37 particles with the Gaussian core exp(−2r²) in a periodic 2D cell

37 identical classical particles lie in a periodic cell of area 37, which is a 1 : √2 rectangle. They and their images interact by v(r) = exp(−2r²). Enclose e₀, the least value of the energy per particle e.

Bounds, including those on the frustration, are rounded outwards (lower ones down, upper ones up). Gaps come from the printed bounds.

The edges are 5.115, 7.234, and the wave exp(2πik·x) with indices (n₁ n₂) has k² = q/52.326, where q = 2n₁² + n₂². Take Ewald's split v = s + w with w = v and s = 0, as this Gaussian is wide, and let a hat denote the Fourier transform. Then e = b + ½ Σ s(r) + ½ Σ m ŵ(k). The first sum is over a particle's partners and images, averaged over particles, and the second over k ≠ 0, with m = |Σ exp(2πik·x)|²/1369. The constant is b = [ŵ(0) − w(0)]/2 = 0.28539816. Both sums are nonnegative, so e₀ ≥ 0.2853.

A Bravais lattice fits if its reciprocal basis has integer indices with determinant ±37. The best found are:
basis | q | first three r (partners) | ½ Σ m ŵ | e, at most
(4 −5) (5 3) | 57, 59 | 1.044 (2), 1.062 (2), 1.123 (2) | 0.0164012 | 0.3017994
(5 1) (2 −7) | 51, 57 | 0.987 (2), 1.044 (2), 1.252 (2) | 0.020765 | 0.30617
(1 7) (5 −2) | 51, 54 | 0.987 (2), 1.016 (2), 1.362 (2) | 0.022653 | 0.30806
(3 5) (5 −4) | 43, 66 | 0.907 (2), 1.123 (2), 1.304 (2) | 0.0307 | 0.3161
None of 304 numerical descents beats the first.

Following Delsarte and Yudin, move a function g(x) = Σ g_k cos(2πk·x)/37 from the first sum to the second. Both stay nonnegative if g lies below s summed over images and g_k ≥ −ŵ(k), and the bound rises by [g₀ − g(0)]/2. Linear programs find g, and Taylor bounds on boxes prove the inequality. Gaps are relative to the 0.0164 between b and the upper bound. Unused waves have g_k = 0, so their ½ Σ m ŵ is dropped, which is listed for the best trial on the same scale. The relaxed (dual) optimum can give an unused wave an impossible m ≤ −0.002, and the first with k² < 5.5 is named.
q up to | waves | lower bound | gap | dropped | violated | seconds
17 | 36 | no gain | – | 100% | m(3 2) = −0.021 | 0.06
34 | 78 | no gain | – | 100% | m(6 1) = −0.0075 | 0.06
57 | 132 | 0.2878 | 85% | 56% | m(6 1) = −0.020 | 0.7
114 | 258 | 0.301512 | 1.8% | under 0.1% | m(3 10) = −0.11 | 1.4 (second of two passes)
172 | 388 | 0.3017843 | 0.092% | under 0.1% | m(2 13) = −0.024 | 2.4
262 | 582 | 0.3017965 | 0.018% | under 0.1% | m(11 5) = −0.020 | 8.3
So 0.3017965 ≤ e₀ ≤ 0.3017994. The smallest gaps also reflect the solver's tolerance, which tightens from row to row.

Some waves of the best certificate, with m averaged over those related by symmetry (uncertified; 0 means zero within the solvers' tolerance):
indices | number | q | k | ŵ | ŵ + g_k | m, relaxed | m, trial
(0 1) | 2 | 1 | 0.138 | 1.43 | 1.28 | 0 | 0
(1 0) | 2 | 2 | 0.196 | 1.30 | 1.16 | 0 | 0
(1 1) | 4 | 3 | 0.239 | 1.18 | 1.05 | 0 | 0
(2 6) | 4 | 44 | 0.917 | 0.0248 | 0.00568 | 0 | 0
(4 4) | 4 | 48 | 0.958 | 0.0170 | 0.00190 | 0 | 0
(0 7) | 2 | 49 | 0.968 | 0.0155 | 0.00061 | 0 | 0
(5 0) | 2 | 50 | 0.978 | 0.0141 | 0.00056 | 0 | 0
(1 7) | 4 | 51 | 0.987 | 0.0128 | 0.00023 | 0 | 0
(5 1) | 4 | 51 | 0.987 | 0.0128 | 0.00029 | 0 | 0
(3 6) | 4 | 54 | 1.016 | 0.00965 | 0 | 0.0013 | 0
(5 2) | 4 | 54 | 1.016 | 0.00965 | 0 | 0.012 | 0
(2 7) | 4 | 57 | 1.044 | 0.00727 | 0 | 0.010 | 0
(4 5) | 4 | 57 | 1.044 | 0.00727 | 0 | 0.48 | 0.50
(5 3) | 4 | 59 | 1.062 | 0.00602 | 0 | 0.48 | 0.50
(0 8) | 2 | 64 | 1.106 | 0.00376 | 0 | 0.037 | 0
(1 8) | 4 | 66 | 1.123 | 0.00311 | 0 | 0.47 | 0.50
(5 4) | 4 | 66 | 1.123 | 0.00311 | 0 | 0.019 | 0
(3 7) | 4 | 67 | 1.132 | 0.00283 | 0.00011 | 0 | 0
(4 6) | 4 | 68 | 1.140 | 0.00258 | 0 | 0.0044 | 0
(2 8) | 4 | 72 | 1.173 | 0.00177 | 0.00063 | 0 | 0

The infinite triangular crystal has e = 0.3011939. This cell provably frustrates it, by between 0.000602 and 0.000606 per particle.